A sum of squares for three coupled anharmonic coordinates

(a) A particle in three dimensions has H = −∇² + V with V = 4x²y² + y⁴ + z⁴ + 4x² − xz/4 (ħ²/2m = 1). E₀ is its lowest energy. Enclose E₀ between a sum of squares and a Gaussian.
(b) As in (a), with V = 4x²y² + y⁴ + z⁴ + 4x² − xz/2.
(c) As in (a), with V = 4x²y² + y⁴ + z⁴ + 4x² − xz.

Bounds are rounded outwards (lower ones down, upper ones up). Gaps and percentages come from the rounded numbers as printed.

(a) For any real vector field W, H = ΣAᵢ†Aᵢ + U with Aᵢ = ∂ᵢ + Wᵢ and U = V + div W − |W|². So E₀ ≥ min U.

W = (x, y, z) has div W = 3 and |W|² = x² + y² + z², so
  U = 4x²y² + y⁴ + z⁴ + 3x² − xz/4 − y² − z² + 3
    = (y² − 1/2)² + (z² − 5/8)² + 4x²y² + 3(x − z/24)² + 47z²/192 + 151/64
and E₀ ≥ 151/64 > 2.35.

W = (23x/12, y, z) has div W = 47/12 and |W|² = 529x²/144 + y² + z², so
  U = 4x²y² + y⁴ + z⁴ + 47x²/144 − xz/4 − y² − z² + 47/12
    = (y² − 1/2)² + (z² − 3/5)² + 4x²y² + (47/144)(x − 18z/47)² + 143z²/940 + 248/75
and E₀ ≥ 248/75 > 3.30.

W = (23x/12, y, 11z/12) has div W = 23/6 and |W|² = 529x²/144 + y² + 121z²/144, so
  U = 4x²y² + y⁴ + z⁴ + 47x²/144 − xz/4 − y² − 121z²/144 + 23/6
    = (y² − 1/2)² + (z² − 65/144)² + 4x²y² + (47/144)(x − 18z/47)² + 11z²/752 + 70079/20736
and E₀ ≥ 70079/20736 > 3.37.

Upper bound. Let ψ² be Gaussian with covariance C = [[α, 0, κ], [0, β, 0], [κ, 0, δ]] and mean 0, so that its kinetic energy is tr C⁻¹/4. Here ⟨V⟩ = 4αβ + 3β² + 3δ² + 4α − κ/4. With α = 1/4, β = 1/3, δ = 1/3 and κ = 1/150, E₀ ≤ (1875/1874 + 3/4 + 5625/7496) + (1/3 + 1/3 + 1/3 + 1 − 1/600) < 4.50.

So 3.37 ≤ E₀ ≤ 4.50, a gap of 26% of the zero-point energy. Numerically (uncertified) E₀ ≈ 4.417. On the same scale the lower bounds 2.35, 3.30 and 3.37 miss it by 47%, 25% and 24%, and the upper by 1.9%.

(b) W = (x, y, z) has div W = 3 and |W|² = x² + y² + z², so
  U = 4x²y² + y⁴ + z⁴ + 3x² − xz/2 − y² − z² + 3
    = (y² − 1/2)² + (z² − 5/8)² + 4x²y² + 3(x − z/12)² + 11z²/48 + 151/64
and E₀ ≥ 151/64 > 2.35.

W = (19x/10, y, z) has div W = 39/10 and |W|² = 361x²/100 + y² + z², so
  U = 4x²y² + y⁴ + z⁴ + 39x²/100 − xz/2 − y² − z² + 39/10
    = (y² − 1/2)² + (z² − 5/8)² + 4x²y² + (39/100)(x − 25z/39)² + 7z²/78 + 1043/320
and E₀ ≥ 1043/320 > 3.25.

W = (31x/16 − z/16, 15y/16, 15z/16 − x/16) has div W = 61/16 and |W|² = 481x²/128 − 23xz/64 + 225y²/256 + 113z²/128, so
  U = 4x²y² + y⁴ + z⁴ + 31x²/128 − 9xz/64 − 225y²/256 − 113z²/128 + 61/16
    = (y² − z²/8 − 225/512)² + (63/64)(z² − 233/448)² + 4x²y² + y²z²/4 + (31/128)(x − 9z/31)² + 43z²/3968 + 192281/57344
and E₀ ≥ 192281/57344 > 3.35.

Upper bound. Here ⟨V⟩ = 4αβ + 3β² + 3δ² + 4α − κ/2. With α = 1/4, β = 1/3, δ = 1/3 and κ = 1/75, E₀ ≤ (1875/1871 + 3/4 + 5625/7484) + (1/3 + 1/3 + 1/3 + 1 − 1/150) < 4.50.

So 3.35 ≤ E₀ ≤ 4.50, a gap of 26% of the zero-point energy (4.42). Numerically (uncertified) E₀ ≈ 4.415. On the same scale the lower bounds 2.35, 3.25 and 3.35 miss it by 47%, 26% and 24%, and the upper by 1.9%.

(c) W = (x, y, z) has div W = 3 and |W|² = x² + y² + z², so
  U = 4x²y² + y⁴ + z⁴ + 3x² − xz − y² − z² + 3
    = (y² − 1/2)² + (z² − 13/24)² + 4x²y² + 3(x − z/6)² + 1415/576
and E₀ ≥ 1415/576 > 2.45.

W = (9x/5, y, z) has div W = 19/5 and |W|² = 81x²/25 + y² + z², so
  U = 4x²y² + y⁴ + z⁴ + 19x²/25 − xz − y² − z² + 19/5
    = (y² − 1/2)² + (z² − 2/3)² + 4x²y² + (19/25)(x − 25z/38)² + z²/228 + 559/180
and E₀ ≥ 559/180 > 3.10.

W = (39x/20 − 3z/20, 19y/20, 19z/20 − 3x/20) has div W = 77/20 and |W|² = 153x²/40 − 87xz/100 + 361y²/400 + 37z²/40, so
  U = 4x²y² + y⁴ + z⁴ + 7x²/40 − 13xz/100 − 361y²/400 − 37z²/40 + 77/20
    = (y² − z²/20 − 361/800)² + (399/400)(z² − 381/760)² + 4x²y² + y²z²/10 + (7/40)(x − 13z/35)² + 41z²/7000 + 32259/9500
and E₀ ≥ 32259/9500 > 3.39.

Upper bound. Here ⟨V⟩ = 4αβ + 3β² + 3δ² + 4α − κ. With α = 1/4, β = 1/3, δ = 1/3 and κ = 1/40, E₀ ≤ (400/397 + 3/4 + 300/397) + (1/3 + 1/3 + 1/3 + 1 − 1/40) = 71273/15880 < 4.49.

So 3.39 ≤ E₀ ≤ 4.49, a gap of 25% of the zero-point energy (4.41). Numerically (uncertified) E₀ ≈ 4.407. On the same scale the lower bounds 2.45, 3.10 and 3.39 miss it by 44%, 30% and 23%, and the upper by 1.9%.